Ground-state bootstrap of a Kerr oscillator with two-photon driving

A bosonic mode a has, with no cut-off on the number of quanta,
  H = a†²a² − 3a†a − (a†² + a²) − 0.1(a†³a + a†a³).
Bound its lowest eigenvalue E₀ on both sides.

Bounds, including derived ones, are rounded outwards (lower ones down, upper ones up). Widths and growth factors come from the printed numbers, and keep two significant digits.

Means are taken in a ground state, averaged over a → −a and complex conjugation, so they are real. The equation of motion is
  [a, H] = −0.3a†²a + 2a†a² − 0.1a³ − 2a† − 3a
For y(m, n) = ⟨a†ᵐaⁿ⟩, stationarity is the recursion
  −0.1(m − 3n) y(m + 2, n) + 2(m − n) y(m + 1, n + 1) − 0.1(3m − n) y(m, n + 2) + 0.1n(3n + 17) y(m + 1, n − 1) + (m − n)(m + n − 4) y(m, n) − 0.1m(3m + 17) y(m − 1, n + 1) + 0.1n(n − 1)(n + 8) y(m, n − 2) − 0.1m(m − 1)(m + 8) y(m − 2, n) = 0
Some of its first cases, as ⟨[O, H]⟩ = 0, are
  O = a²: −0.2⟨a⁴⟩ + 4⟨a†a³⟩ − 0.6⟨a†²a²⟩ − 4⟨a²⟩ − 4.6⟨a†a⟩ − 2 = 0
  O = a†a³: 4⟨a†²a⁴⟩ − 0.8⟨a†³a³⟩ + 2⟨a⁴⟩ − 7.8⟨a†²a²⟩ − 6.6⟨a†a⟩ = 0
  O = a⁴: −0.4⟨a⁶⟩ + 8⟨a†a⁵⟩ − 1.2⟨a†²a⁴⟩ − 11.6⟨a†a³⟩ − 14.4⟨a²⟩ = 0
  O = a†a⁵: −0.2⟨a†a⁷⟩ + 8⟨a†²a⁶⟩ − 1.4⟨a†³a⁵⟩ + 2⟨a⁶⟩ + 8⟨a†a⁵⟩ − 16⟨a†²a⁴⟩ − 26⟨a†a³⟩ = 0
No operator lowers the ground energy, so ⟨O†[H, O]⟩ ≥ 0:
  O = a: 0.4⟨a†a³⟩ − 2⟨a†²a²⟩ + 2⟨a²⟩ + 3⟨a†a⟩ ≥ 0
  O = a†: −0.4⟨a†a³⟩ + 2⟨a†²a²⟩ − 2.6⟨a²⟩ + ⟨a†a⟩ − 3 ≥ 0
  O = a†a: 0.4⟨a†a³⟩ + 4⟨a²⟩ ≥ 0
  O = a²: 0.8⟨a†²a⁴⟩ − 4⟨a†³a³⟩ + 4.6⟨a†a³⟩ + 4⟨a†²a²⟩ + 2⟨a²⟩ ≥ 0
  O = a†²: −0.8⟨a†²a⁴⟩ + 4⟨a†³a³⟩ − 8.6⟨a†a³⟩ + 20⟨a†²a²⟩ − 14.8⟨a²⟩ + 8⟨a†a⟩ − 8 ≥ 0

For a short certificate, H equals −8.4 + v†Gv, where the positive pivots of G's Gaussian elimination show that it is a sum of squares:
  v = (a², a†a, a†², 1), G = [0.23487, 0.1117, 0, −1.064; 0.1117, 0.695, −0.2117, −1.98776; 0, −0.2117, 0.07013, 0.4874; −1.064, −1.98776, 0.4874, 8.25974], pivots ≈ 0.23, 0.64, 3.1×10⁻⁴, 0.014
So E₀ ≥ −8.4.

By themselves, squares O†O with O above degree 2 add nothing, since their leading terms can't cancel. They count in the rows that impose both ⟨O†O⟩ ≥ 0 and ⟨O†[H, O]⟩ ≥ 0. The table has the least and greatest ⟨H⟩ that the constraints allow, for all O up to a degree, from exactly checked semidefinite duals. The width between them is relative to 0.307, the best upper bound's gain over the best coherent state, whose energy is about −7.812.

constraints | free moments | lower | upper | width | seconds
squares only | 5 | −8.382 | none | — | 0.01
both, degree 2 | 6 | −8.382 | −2.696 | 19 | 0.03
both, degree 3 | 8 | −8.220 | −7.083 | 3.7 | 0.05
both, degree 4 | 10 | −8.1203 | −8.032 | 0.29 | 0.06
both, degree 5 | 12 | −8.119155267 | −8.103 | 0.053 | 0.1
both, degree 6 | 14 | −8.119155254 | −8.119155253 | 3.3×10⁻⁹ | 0.2

A trial state with 70 oscillator states gives E₀ ≤ −8.119155253. With constraints left out at degree 5, and a looser tolerance that alone can cost up to 4×10⁻⁹, each bound's distance from the opposite end of the best interval, [−8.119155254, −8.119155253], grows by the factor in brackets:

restriction | lower | upper
O above degree 2 only annihilates | −8.379 (×1.9×10⁷) | −3.343 (×300)
O above degree 2 has at most one creation operator | −8.1273 (×5.8×10⁵) | −8.049 (×4.3)
⟨O†[H, O]⟩ ≥ 0 only to degree 4, stationarity kept | −8.119155277 (×1.7) | −8.099 (×1.2)
⟨O†O⟩ only to degree 4 | −8.11915546 (×15) | −8.101 (×1.1)

With ⟨H⟩ at most the trial state's energy, the constraints bound other means, beside uncertified values.

mean of | certified at degree 5 | an optimum with squares only
a†a | [3.23318, 3.23319] | 3.29
a†²a² | [9.32163, 9.32164] | 9.20
a†² + a² | [5.94595, 5.94596] | 5.94

The best coherent state, rounded to a = 1.8, gives E₀ ≤ −7.801. On the Fock states |0⟩, |2⟩, |4⟩, |6⟩, |8⟩,
  H = [0, −√2, 0, 0, 0; −√2, −4, −2.4√3, 0, 0; 0, −2.4√3, 0, −1.4√30, 0; 0, 0, −1.4√30, 12, −3.2√14; 0, 0, 0, −3.2√14, 32],
and the vector (0.18, 1, 0.92, 0.43, 0.13) gives E₀ ≤ −8.076. The ratio ⟨a†²a²⟩/⟨a†a⟩² is in [0.8917, 0.8918], so the number distribution is narrower than Poisson's.